Bazley's bounds for Hooke's atom

Two electrons in ℝ³ have H = ½(p₁² + p₂² + r₁² + r₂²) + V in oscillator units, with V = 0.8/r at distance r. In atomic units that is ω = 25/16. E is the lowest level with relative angular momentum 2 (a singlet) and an unexcited centre of mass.

Bounds are rounded outwards (lower ones down, upper ones up). Gaps and other percentages come from the printed numbers.

Write the state as f(r) times the free r² exp(−r²/4). On f, H = 5 + K + V, and means ⟨…⟩ have the weight r⁶ exp(−r²/2). Here Krᵏ = k rᵏ − k(k + 5) rᵏ⁻², so Kr² = −14 + 2r² and Kr⁴ = −36r² + 4r⁴. ⟨Krᵏ⟩ = 0 and ⟨r⟩ = μ = (16/5)√(2/π) ≈ 2.553231 give ⟨r⁻¹⟩ = (1/6)μ, ⟨r²⟩ = 7, ⟨r³⟩ = 8μ, ⟨r⁴⟩ = 63, ⟨r⁵⟩ = 80μ, ⟨r⁶⟩ = 693, ⟨r⁷⟩ = 960μ, ⟨r⁸⟩ = 9009 and ⟨r⁹⟩ = 13440μ.

K has eigenfunctions f₀ = 1, f₁ = 1 − (1/7)r² and f₂ = 1 − (2/7)r² + (1/63)r⁴, at 0, 2 and 4, and ⟨f₁²⟩ = ⟨1 − (2/7)r² + (1/49)r⁴⟩ = 1 − 2 + 9/7 = 2/7 and ⟨f₂²⟩ = ⟨1 − (4/7)r² + (50/441)r⁴ − (4/441)r⁶ + (1/3969)r⁸⟩ = 1 − 4 + 50/7 − 44/7 + 143/63 = 8/63. If P projects on the first n, Schwarz's inequality gives Bazley's V ≥ P(PV⁻¹P)⁻¹P. K plus this smaller operator is an n × n matrix with all other levels untouched, so its levels are lower bounds. V⁻¹ = r/0.8 needs
⟨f₀|r|f₀⟩ = ⟨r⟩ = μ
⟨f₀|r|f₁⟩ = ⟨r − (1/7)r³⟩ = μ − (8/7)μ = −(1/7)μ
⟨f₁|r|f₁⟩ = ⟨r − (2/7)r³ + (1/49)r⁵⟩ = μ − (16/7)μ + (80/49)μ = (17/49)μ
⟨f₀|r|f₂⟩ = ⟨r − (2/7)r³ + (1/63)r⁵⟩ = μ − (16/7)μ + (80/63)μ = −(1/63)μ
⟨f₁|r|f₂⟩ = ⟨r − (3/7)r³ + (25/441)r⁵ − (1/441)r⁷⟩ = μ − (24/7)μ + (2000/441)μ − (320/147)μ = −(31/441)μ
⟨f₂|r|f₂⟩ = ⟨r − (4/7)r³ + (50/441)r⁵ − (4/441)r⁷ + (1/3969)r⁹⟩ = μ − (32/7)μ + (4000/441)μ − (1280/147)μ + (640/189)μ = (235/1323)μ.
Normalized, V⁻¹ ≈ [[3.192, −0.8530, −0.1422], [−0.8530, 3.875, −1.178], [−0.1422, −1.178, 4.464]], which is inverted before rounding.
n = 1 gives the level 0.8/(μ) ≈ 0.313 < 2, so E − 5 ≥ 0.313.
For n = 2, inverting and adding K gives [[0.333, 0.073], [0.073, 2.274]], with lowest eigenvalue 1.3035 − √(0.9705² + 0.073²) ≈ 0.330 < 4, so E − 5 ≥ 0.330.
For n = 3, inverting and adding K gives [[0.337, 0.084, 0.033], [0.084, 2.302, 0.082], [0.033, 0.082, 4.247]], with lowest eigenvalue 0.333 < 6, so E − 5 ≥ 0.333.

From above, ⟨1/r − (1/7)r⟩ = (1/6)μ − (1/7)μ = (1/42)μ and ⟨1/r − (2/7)r + (1/49)r³⟩ = (1/6)μ − (2/7)μ + (8/49)μ = (13/294)μ give the Ritz matrix [[0.340, 0.091], [0.091, 2.316]], with lowest eigenvalue 1.328 − √(0.988² + 0.091²) ≈ 0.336. Here are the bounds on E − 5, with gaps relative to V's shift of this level, about 0.336.
n | lower | upper | gap
1 | 0.313 | 0.341 | 8.3%
2 | 0.3301 | 0.3363 | 1.8%
4 | 0.3345 | 0.3358 | 0.39%
8 | 0.33549 | 0.33569 | 0.060%
16 | 0.335649 | 0.335677 | 0.0083%
32 | 0.3356724 | 0.3356761 | 0.0011%
The last step divides the gap by 0.0083/0.0011 ≈ 7.5 ≈ 2^2.9, and 96% of the rest is the lower bound's, measured from the middle of the final enclosure. Even functions miss the cusp f′(0)/f(0) = 2/15. Inner projections and Rayleigh–Ritz on 6 powers of r, odd ones included (20 ms), give 0.3356759556 ≤ E − 5 ≤ 0.3356759584. Altogether 5.3356759556 ≤ E ≤ 5.3356759584.